Testing the pair occupations of five fermion modes

Let pᵢ = ⟨nᵢ⟩ and pᵢⱼ = ⟨nᵢnⱼ⟩, in percent. Does any state, with any mixture of particle numbers, have these values?
  (a) p₁ = 42, p₂ = 30, p₃ = 52, p₄ = 48, p₅ = 30, p₁₂ = 4, p₁₃ = 20, p₁₄ = 24, p₁₅ = 4, p₂₃ = 24, p₂₄ = 10, p₂₅ = 0, p₃₄ = 26, p₃₅ = 18, p₄₅ = 6
  (b) p₁ = 60, p₂ = 35, p₃ = 15, p₄ = 55, p₅ = 35, p₁₂ = 25, p₁₃ = 15, p₁₄ = 35, p₁₅ = 25, p₂₃ = 15, p₂₄ = 25, p₂₅ = 20, p₃₄ = 15, p₃₅ = 0, p₄₅ = 10
  (c) p₁ = 45, p₂ = 20, p₃ = 30, p₄ = 25, p₅ = 45, p₁₂ = 5, p₁₃ = 15, p₁₄ = 5, p₁₅ = 5, p₂₃ = 0, p₂₄ = 10, p₂₅ = 5, p₃₄ = 0, p₃₅ = 0, p₄₅ = 10
  (d) p₁ = 45, p₂ = 45, p₃ = 50, p₄ = 60, p₅ = 40, p₁₂ = 15, p₁₃ = 0, p₁₄ = 40, p₁₅ = 5, p₂₃ = 30, p₂₄ = 10, p₂₅ = 15, p₃₄ = 20, p₃₅ = 30, p₄₅ = 20

(a) A two-body density matrix must obey the N-representability conditions D, G and Q. Their diagonal parts say that a pair's four outcomes have nonnegative probabilities, pᵢⱼ, pᵢ − pᵢⱼ, pⱼ − pᵢⱼ and 100 − pᵢ − pⱼ + pᵢⱼ:
modes | both | first only | second only | neither
1 2 | 4 | 38 | 26 | 32
1 3 | 20 | 22 | 32 | 26
1 4 | 24 | 18 | 24 | 34
1 5 | 4 | 38 | 26 | 32
2 3 | 24 | 6 | 28 | 42
2 4 | 10 | 20 | 38 | 32
2 5 | 0 | 30 | 30 | 40
3 4 | 26 | 26 | 22 | 26
3 5 | 18 | 34 | 12 | 36
4 5 | 6 | 42 | 24 | 28
For three modes, the unknown ⟨nᵢnⱼnₖ⟩ cancels between opposite outcomes. All three agree with probability 100 − pᵢ − pⱼ − pₖ + pᵢⱼ + pᵢₖ + pⱼₖ (the T1 condition), and i alone differs with pᵢ − pᵢⱼ − pᵢₖ + pⱼₖ (T2):
modes | agree | each alone differs
1 2 3 | 24 | 42, 22, 12
1 2 4 | 18 | 24, 40, 18
1 2 5 | 6 | 34, 30, 30
1 3 4 | 28 | 24, 30, 18
1 3 5 | 18 | 36, 18, 28
1 4 5 | 14 | 20, 22, 44
2 3 4 | 30 | 22, 12, 36
2 3 5 | 30 | 24, 10, 36
2 4 5 | 8 | 26, 32, 34
3 4 5 | 20 | 14, 34, 32

All pass. But X = n₁ + 2n₂ − n₃ + n₄ + 2n₅ − 1 is a whole number, so X(X − 1)/2 ≥ 0. As n² = n, its mean in percent would be
  100 − p₁ − p₂ + 2p₃ − p₄ − p₅ + 2p₁₂ − p₁₃ + p₁₄ + 2p₁₅ − 2p₂₃ + 2p₂₄ + 4p₂₅ − p₃₄ − 2p₃₅ + 2p₄₅ = 100 − 42 − 30 + 104 − 48 − 30 + 8 − 20 + 24 + 8 − 48 + 20 − 26 − 36 + 12 = −4,
so no state has these values.

(b) For pairs:
modes | both | first only | second only | neither
1 2 | 25 | 35 | 10 | 30
1 3 | 15 | 45 | 0 | 40
1 4 | 35 | 25 | 20 | 20
1 5 | 25 | 35 | 10 | 30
2 3 | 15 | 20 | 0 | 65
2 4 | 25 | 10 | 30 | 35
2 5 | 20 | 15 | 15 | 50
3 4 | 15 | 0 | 40 | 45
3 5 | 0 | 15 | 35 | 50
4 5 | 10 | 45 | 25 | 20
For triples:
modes | agree | each alone differs
1 2 3 | 45 | 35, 10, 10
1 2 4 | 35 | 25, 20, 20
1 2 5 | 40 | 30, 15, 15
1 3 4 | 35 | 25, 20, 20
1 3 5 | 30 | 20, 25, 25
1 4 5 | 20 | 10, 35, 35
2 3 4 | 50 | 10, 10, 30
2 3 5 | 50 | 0, 20, 30
2 4 5 | 30 | 0, 40, 30
3 4 5 | 20 | 10, 30, 40

All pass, and a mixture of occupations has these values: 20% 00000, 10% 00010, 10% 01011, 15% 10001, 20% 10010, 10% 11001, 15% 11110.

(c) For pairs:
modes | both | first only | second only | neither
1 2 | 5 | 40 | 15 | 40
1 3 | 15 | 30 | 15 | 40
1 4 | 5 | 40 | 20 | 35
1 5 | 5 | 40 | 40 | 15
2 3 | 0 | 20 | 30 | 50
2 4 | 10 | 10 | 15 | 65
2 5 | 5 | 15 | 40 | 40
3 4 | 0 | 30 | 25 | 45
3 5 | 0 | 30 | 45 | 25
4 5 | 10 | 15 | 35 | 40
For triples:
modes | agree | each alone differs
1 2 3 | 25 | 25, 30, 20
1 2 4 | 30 | 45, 10, 15
1 2 5 | 5 | 40, 15, 40
1 3 4 | 20 | 25, 20, 35
1 3 5 | 0 | 25, 20, 55
1 4 5 | 5 | 45, 15, 35
2 3 4 | 35 | 10, 40, 15
2 3 5 | 10 | 15, 35, 40
2 4 5 | 35 | 15, 10, 40
3 4 5 | 10 | 40, 15, 35

All pass. But X = n₁ + n₂ + n₃ + n₄ + n₅ − 1 is a whole number, so X(X − 1)/2 ≥ 0. Its mean in percent would be
  100 − p₁ − p₂ − p₃ − p₄ − p₅ + p₁₂ + p₁₃ + p₁₄ + p₁₅ + p₂₃ + p₂₄ + p₂₅ + p₃₄ + p₃₅ + p₄₅ = 100 − 45 − 20 − 30 − 25 − 45 + 5 + 15 + 5 + 5 + 10 + 5 + 10 = −10,
so no state has these values.

(d) For pairs:
modes | both | first only | second only | neither
1 2 | 15 | 30 | 30 | 25
1 3 | 0 | 45 | 50 | 5
1 4 | 40 | 5 | 20 | 35
1 5 | 5 | 40 | 35 | 20
2 3 | 30 | 15 | 20 | 35
2 4 | 10 | 35 | 50 | 5
2 5 | 15 | 30 | 25 | 30
3 4 | 20 | 30 | 40 | 10
3 5 | 30 | 20 | 10 | 40
4 5 | 20 | 40 | 20 | 20
For triples:
modes | agree | each alone differs
1 2 3 | 5 | 60, 0, 35
1 2 4 | 15 | 0, 60, 25
1 2 5 | 5 | 40, 20, 35
1 3 4 | 5 | 25, 70, 0
1 3 5 | 0 | 70, 25, 5
1 4 5 | 20 | 20, 5, 55
2 3 4 | 5 | 25, 10, 60
2 3 5 | 40 | 30, 5, 25
2 4 5 | 0 | 40, 45, 15
3 4 5 | 20 | 20, 50, 10

All pass, and a mixture of occupations has these values: 5% 00001, 20% 00111, 20% 01100, 10% 01101, 30% 10010, 5% 11001, 10% 11010.